Ising model on the triangular lattice, with J₁, J₂, J₄, J₅ and h

The infinite triangular lattice consists of the integer points (x, y), with metric R² = x² + xy + y². Each site has a spin σ = ±1, and H = Σ J σᵢσⱼ − Σ h σᵢ, counting each pair once, with couplings labelled by symmetry class.

class | R² | example | pairs per site
1 | 1 | (0,0) to (1,0) | 3
2 | 3 | (0,0) to (1,1) | 3
4 | 7 | (0,0) to (2,1) | 6
5 | 9 | (0,0) to (3,0) | 3

Bound the ground-state energy per site, E₀, for (J₁, J₂, J₄, J₅, h) = (5, 1, 1, 1, 19), (4, −3, 3, 3, 58), (6, −1, −1, 1, 17), (5, 1, 1, −1, 3) and (6, 2, 1, −1, 56).

With spatial averages M = ⟨σ⟩ and C = ⟨σᵢσⱼ⟩, the energy per site is E = 3J₁C₁ + 3J₂C₂ + 6J₄C₄ + 3J₅C₅ − hM. An inequality that holds in every state of a small cluster can be averaged over all the cluster's symmetry images. That makes it a linear constraint on these moments in any configuration, periodic or not. Below, a, b, c, … are the values on a cluster's sites, in order, and brackets give the classes of their pairs. Each step adds a constraint that the last optimum violates, and minimizes E again. The steps were picked from a wider search, with the final certificate known.

For (5, 1, 1, 1, 19), E = −19M + 15C₁ + 3C₂ + 6C₄ + 3C₅. Term by term, E ≥ −46 at the moments (M, C₁, C₂, C₄, C₅) = (1, −1, −1, −1, −1).
On the pair a (0,0), b (1,0) [in class 1], L₁ = ⟨(1−a)(1−b)⟩ = 1 − 2M + C₁ ≥ 0. It was −2 at the last optimum; now linear programming gives E ≥ −27 at (0, −1, −1, −1, −1).
On the parallelogram a (0,−1), b (−1,0), c (2,0), d (1,1) [ab, cd in class 1; ac, ad, bd in 4; bc in 5], ⟨(a+b+c+d−1)²⟩ = 5 − 8M + 4C₁ + 6C₄ + 2C₅ ≥ 1, as the sum is odd, so L₂ = 2 − 4M + 2C₁ + 3C₄ + C₅ ≥ 0. It was −4; now E ≥ −19 at (0, −1, −1, 1/3, −1).
On the rhombus a (0,0), b (1,0), c (0,1), d (1,1) [ab, ac, bc, bd, cd in 1; ad in 2], ⟨(a+b+c+d−1)²⟩ = 5 − 8M + 10C₁ + 2C₂ ≥ 1, so L₃ = 2 − 4M + 5C₁ + C₂ ≥ 0. It was −4; now E ≥ −35/3 at (2/3, 1/3, −1, 1/3, −1).
On (0,0), (3,0) [in class 5], L₄ = ⟨(1−a)(1−b)⟩ = 1 − 2M + C₅ ≥ 0. It was −4/3; now E ≥ −31/3 at (2/3, 1/3, −1, −1/9, 1/3).
On (0,0), (2,1) [in class 4], L₅ = ⟨(1−a)(1−b)⟩ = 1 − 2M + C₄ ≥ 0. It was −4/9; now E ≥ −72/7 at (3/7, 1/7, −1, −1/7, −1/7).
On the centred triangle a (0,0), b (3,0), c (1,1), d (0,3) [ac, bc, cd in 2; ab, ad, bd in 5], ⟨(a+b+c+d−1)²⟩ = 5 − 8M + 6C₂ + 6C₅ ≥ 1, so L₆ = 2 − 4M + 3C₂ + 3C₅ ≥ 0. It was −22/7; now E ≥ −19/2 at (1/2, 0, 0, 0, 0).
The certificate is E + 19/2 = (15/8)L₂ + (9/4)L₃ + (3/8)L₄ + (3/8)L₅ + (1/4)L₆, in which no term is negative. From above, a search of periodic cells suggests σ = −1 only at (0,0), with periods (2,0), (0,2) (4-site 2×2 cell). Per cell 6 of 12, 6 of 12, 12 of 24 and 6 of 12 pairs are antiparallel, which matches the optimum, so E₀ = −19/2.
Relative to the ordering energy (a uniformly random configuration’s energy minus this one’s), 19/2, the gap went 384%, 184%, 100%, 23%, 8.8%, 8.3%, 0, and dropping one constraint reopens it to 58% (L₂), 86% (L₃), 0.48% (L₄) or 8.3% (L₆). Dropping just L₅ costs nothing. As C₁ = (7/44)L₂ + (3/22)L₃ − (1/44)L₄ − (21/44)L₅ − (1/22)L₆, any configuration within ε of E₀ has −(14/11)ε ≤ C₁ ≤ (14/165)ε.

For (4, −3, 3, 3, 58), E = −58M + 12C₁ − 9C₂ + 18C₄ + 9C₅. With L₁ to L₆, E ≥ −38 at (1/2, 0, 1, 0, 0).
On (0,0), (3,0), (1,1) [ac, bc in 2; ab in 5], (a+b−c)² ≥ 1 gives L₇ = 1 − 2C₂ + C₅ ≥ 0. It was −1; now E ≥ −67/2 at (1/2, 0, 1/2, 0, 0).
On the sites of L₆, ⟨(a+b−c+d−1)²⟩ = 5 − 4M − 6C₂ + 6C₅ ≥ 1, so L₈ = 2 − 2M − 3C₂ + 3C₅ ≥ 0. It was −1/2; now E ≥ −356/11 at (5/11, −1/11, 7/11, −1/11, 3/11).
On a (1,0), b (2,0), c (3,0), d (0,1), e (3,1), f (0,2), g (0,3), k (1,3), add these lines, whose means follow the arrows:
  −6(c + g) − 9(a + d + e + k) → −48M
  3(ab + df) + 2(ad + ce + gk) → 12C₁
  −3(af + bd + be + fk) → −12C₂
  3(bk + ef) + 2(ae + ag + cd + ck + dk + eg) → 18C₄
  5(ak + de) + 2cg → 12C₅
  2(ac + dg + ek) − 6bf → 0, in a further class 3, with R² = 4
Over 2⁸ states the least sum is −26, so L₉ = 13 − 24M + 6C₁ − 6C₂ + 9C₄ + 6C₅ ≥ 0. It was −16/11; now E ≥ −156/5 at (3/5, 1/5, 11/15, 1/5, 7/15).
The certificate is E + 156/5 = (36/5)L₁ + (54/5)L₅ + (7/5)L₈ + (4/5)L₉. Take σ = −1 only where x − y ≡ 0, 3 mod 10 (10-site cell). Per cell 12 of 30, 4 of 30, 24 of 60 and 8 of 30 pairs are antiparallel, which matches the optimum, so E₀ = −156/5.
Relative to the ordering energy, 156/5, the gap went 22%, 7.4%, 3.7%, 0, and dropping one constraint reopens it to 16% (L₁), 28% (L₅), 1.5% (L₈) or 3.7% (L₉). The simpler choice of σ = −1 only where x − y ≡ 0 mod 7 (7-site cell) has moments (5/7, 3/7, 13/21, 3/7, 3/7), so the certificate's nonzero term is L₉ = 8/7, and it lies (4/5)·(8/7) = 32/35 above the lower bound.

For (6, −1, −1, 1, 17), E = −17M + 18C₁ − 3C₂ − 6C₄ + 3C₅. With L₁ to L₉, E ≥ −53/3 at (1/3, −1/3, 1, 1, 1).
On a (−1,−1), b (0,0), c (1,0), d (0,1) [bc, bd, cd in 1; ab in 2; ac, ad in 4], ⟨(b+c+d−a−1)²⟩ = 5 − 4M + 6C₁ − 2C₂ − 4C₄ ≥ 1, so L₁₀ = 2 − 2M + 3C₁ − C₂ − 2C₄ ≥ 0. It was −8/3; now E ≥ −133/11 at (5/11, −1/11, 3/11, 3/11, −1/11).
On a (0,0), b (1,0), c (2,0), d (−1,1), e (0,1), f (1,1), g (2,1), k (0,2), l (1,2), add:
  −3(b + c + e + g + k + l) − 6f → −24M
  3(cf + fg + fl) + 2(bf + cg + fk + gl) + ad + ae + bc + be + de + ef + ek + kl → 25C₁
  2cl + bg + bk + gk − af → 4C₂
  −(ag + al + cd + dl) → −4C₄
  −dg → −C₅
  bl + ck − (ac + df) → 0, in class 3
Over 2⁹ states the least sum is −12, so L₁₁ = 12 − 24M + 25C₁ + 4C₂ − 4C₄ − C₅ ≥ 0. It was −12/11; now E ≥ −226/19 at (4/19, −14/57, 4/57, 22/57, −26/57).
On a (0,−1), b (2,−1), c (−1,0), d (0,0), e (1,0), f (2,0), g (−1,1), k (1,1), add:
  −2(c + d + e + f) → −8M
  2(cd + ef) + ac + ad + be + bf + cg + de + dg + ek + fk → 13C₁
  ag + bk − (ae + bd + dk + eg) → −2C₂
  −(af + bc + ck + fg) − 2(ak + bg) → −8C₄
  cf → C₅
  ce + df − (ab + gk) → 0, in class 3
Over 2⁸ states the least sum is −8, so L₁₂ = 8 − 8M + 13C₁ − 2C₂ − 8C₄ + C₅ ≥ 0. It was −32/57; now E ≥ −47/4 at (1/4, −1/4, 1/4, 1/4, −1/4).
The certificate is E + 47/4 = (15/64)L₃ + (67/64)L₈ + (75/64)L₁₀ + (51/128)L₁₁ + (33/128)L₁₂. Take σ = −1 only at (0,0), (3,0), (1,1), (0,2), (2,2), (2,3), with periods (4,0), (0,4) (16-site 4×4 cell). Per cell 30 of 48, 18 of 48, 36 of 96 and 30 of 48 pairs are antiparallel, which matches the optimum, so E₀ = −47/4.
Relative to the ordering energy, 47/4, the gap went 50%, 2.9%, 1.2%, 0, and dropping one constraint reopens it to 0.63% (L₃), 6.2% (L₈), 2.9% (L₁₀), 2.9% (L₁₁) or 1.2% (L₁₂). As C₄ = 1/4 + (47/64)L₃ + (3/64)L₈ + (43/64)L₁₀ − (13/128)L₁₁ − (31/128)L₁₂, any configuration within ε of E₀ has 1/4 − (31/33)ε ≤ C₄ ≤ 1/4 + (47/15)ε.

For (5, 1, 1, −1, 3), E = −3M + 15C₁ + 3C₂ + 6C₄ − 3C₅. With L₁ to L₁₂, E ≥ −24 at (−1, −1, −1, −1, 1).
On (0,0), (1,0), (0,1) [all pairs in class 1], (a+b+c)² ≥ 1 gives L₁₃ = 1 + 3C₁ ≥ 0. It was −2; now E ≥ −33/2 at (−1/6, −1/3, −1, −1, 1).
On (3,0), (0,1), (1,3) [all pairs in class 4], (a+b+c)² ≥ 1 gives L₁₄ = 1 + 3C₄ ≥ 0. It was −2; now E ≥ −25/2 at (−1/6, −1/3, −1, −1/3, 1).
On (2,0), (0,1), (1,2) [all pairs in class 2], (a+b+c)² ≥ 1 gives L₁₅ = 1 + 3C₂ ≥ 0. It was −2; now E ≥ −11 at (0, −1/3, −1/3, −1/3, 1).
On a (0,0), b (2,0), c (3,0), d (0,1), e (1,1), f (2,1), g (0,2) [ad, bc, be, bf, cf, de, dg, ef, eg in 1; ae, bd, ce, fg in 2; ab, ag, bg, df in 3; af, cd, cg in 4; ac in 5], ⟨(b+2c+d+e+f+g−a−1)²⟩ = 11 − 12M + 18C₁ + 6C₂ + 6C₄ − 4C₅ ≥ 1, so L₁₆ = 5 − 6M + 9C₁ + 3C₂ + 3C₄ − 2C₅ ≥ 0. It was −2; now E ≥ −10 at (−1/3, −1/3, −1/3, −1/3, 1).
On the sites of L₃, ⟨(a+b+c+d+1)²⟩ = 5 + 8M + 10C₁ + 2C₂ ≥ 1, so L₁₇ = 2 + 4M + 5C₁ + C₂ ≥ 0. It was −4/3; now E ≥ −28/3 at (−1/9, −1/3, 1/9, −1/3, 1).
On a (1,−1), b (2,−1), c (0,0), d (1,0), e (2,0), f (0,1), g (1,1), k (2,1), l (0,2), m (1,2), add:
  8(ad + gm) + 2(bd + be + cd + cf + de + df + dg + eg + ek + fg + fl + gk + gl) + ab + ac + km + lm → 46C₁
  2(bc + bg + cg + dk + dl + ef + kl) + ae + af + em + fm → 18C₂
  2(bl + ck) + ak + al + bm + cm → 8C₄
  −14am → −14C₅
  2(bf + bk + ce + cl + el + fk) − 6(ag + dm) → 0, in class 3
Over 2¹⁰ states the least sum is −22, so L₁₈ = 11 + 23C₁ + 9C₂ + 4C₄ − 7C₅ ≥ 0. It was −4; now E ≥ −26/3 at (1/9, −1/3, 5/9, −1/3, 1).
The certificate is E + 26/3 = (20/9)L₁₃ + (23/18)L₁₄ + (1/2)L₁₆ + (1/6)L₁₈ + (5/6)(1 − C₅). Take σ = −1 only at (0,0), (2,0), (1,1), (2,2), with periods (3,0), (0,3) (9-site 3×3 cell). Per cell 18 of 27, 6 of 27, 36 of 54 and 0 of 27 pairs are antiparallel, which matches the optimum, so E₀ = −26/3.
Relative to the ordering energy, 26/3, the gap went 177%, 90%, 44%, 27%, 15%, 7.7%, 0, and dropping one constraint reopens it to 13% (L₁₃), 26% (L₁₄), 3.8% (L₁₆) or 7.7% (L₁₈). The simpler choice of σ = −1 only where x − y ≡ 0 mod 3 (3-site √3×√3 cell) has moments (1/3, −1/3, 1, −1/3, 1), so the certificate's nonzero term is L₁₈ = 4, and it lies (1/6)·4 = 2/3 above the lower bound.

For (6, 2, 1, −1, 56), E = −56M + 18C₁ + 6C₂ + 6C₄ − 3C₅. With L₁ to L₁₈, E ≥ −37 at (1, 1, −1/3, 1, 1).
On (0,0), (1,1) [in class 2], L₁₉ = ⟨(1−a)(1−b)⟩ = 1 − 2M + C₂ ≥ 0. It was −4/3; now E ≥ −401/13 at (7/13, 1/13, 1/13, 1/13, 1).
On a (1,0), b (2,0), c (3,0), d (0,1), e (0,2), f (1,3) [ab, ad, bc, de in 1; ae, bd, ef in 2; ac, be in 3; bf, cd, ce, cf, df in 4; af in 5], ⟨(b+c+d+e+2f−a−2)²⟩ = 13 − 20M + 4C₂ + 16C₄ − 4C₅ ≥ 1, so L₂₀ = 3 − 5M + C₂ + 4C₄ − C₅ ≥ 0. It was −4/13; now E ≥ −153/5 at (3/5, 1/5, 1/5, 1/5, 1).
On the sites of L₁₆, ⟨(b+2c+d+e+f+g−a−3)²⟩ = 19 − 36M + 18C₁ + 6C₂ + 6C₄ − 4C₅ ≥ 1, so L₂₁ = 9 − 18M + 9C₁ + 3C₂ + 3C₄ − 2C₅ ≥ 0. It was −4/5; now E ≥ −91/3 at (2/3, 1/3, 1/3, 1/3, 1).
On the sites of L₁₈, add:
  −6(a + m) − 12(b + c + d + e + f + g + k + l) → −108M
  8(ad + gm) + 2(ab + ac + bd + be + cd + cf + de + df + dg + eg + ek + fg + fl + gk + gl + km + lm) → 50C₁
  2(bc + bg + cg + dk + dl + ef + kl) + ae + af + em + fm → 18C₂
  2(bl + ck) → 4C₄
  −14am → −14C₅
  2(bf + bk + ce + cl + el + fk) − 6(ag + dm) → 0, in class 3
Over 2¹⁰ states the least sum is −58, so L₂₂ = 29 − 54M + 25C₁ + 9C₂ + 2C₄ − 7C₅ ≥ 0. It was −2; now E ≥ −269/9 at (7/9, 5/9, 5/9, 5/9, 1).
The certificate is E + 269/9 = (112/9)L₁ + (50/9)L₅ + 4L₁₉ + (2/9)L₂₂ + (13/9)(1 − C₅). Take σ = −1 only at (0,0), with periods (3,0), (0,3) (9-site 3×3 cell). Per cell 6 of 27, 6 of 27, 12 of 54 and 0 of 27 pairs are antiparallel, which matches the optimum, so E₀ = −269/9.
Relative to the ordering energy, 269/9, the gap went 24%, 3.2%, 2.4%, 1.5%, 0, and dropping one constraint reopens it to 3.5% (L₁), 6.7% (L₅), 5.9% (L₁₉) or 1.5% (L₂₂). As C₄ = 5/9 − (25/9)L₁ + (7/9)L₅ − L₁₉ + (1/9)L₂₂ − (7/9)(1 − C₅), any configuration within ε of E₀ has 5/9 − (7/13)ε ≤ C₄ ≤ 5/9 + (1/2)ε.

The searches whose results were kept took 2 s.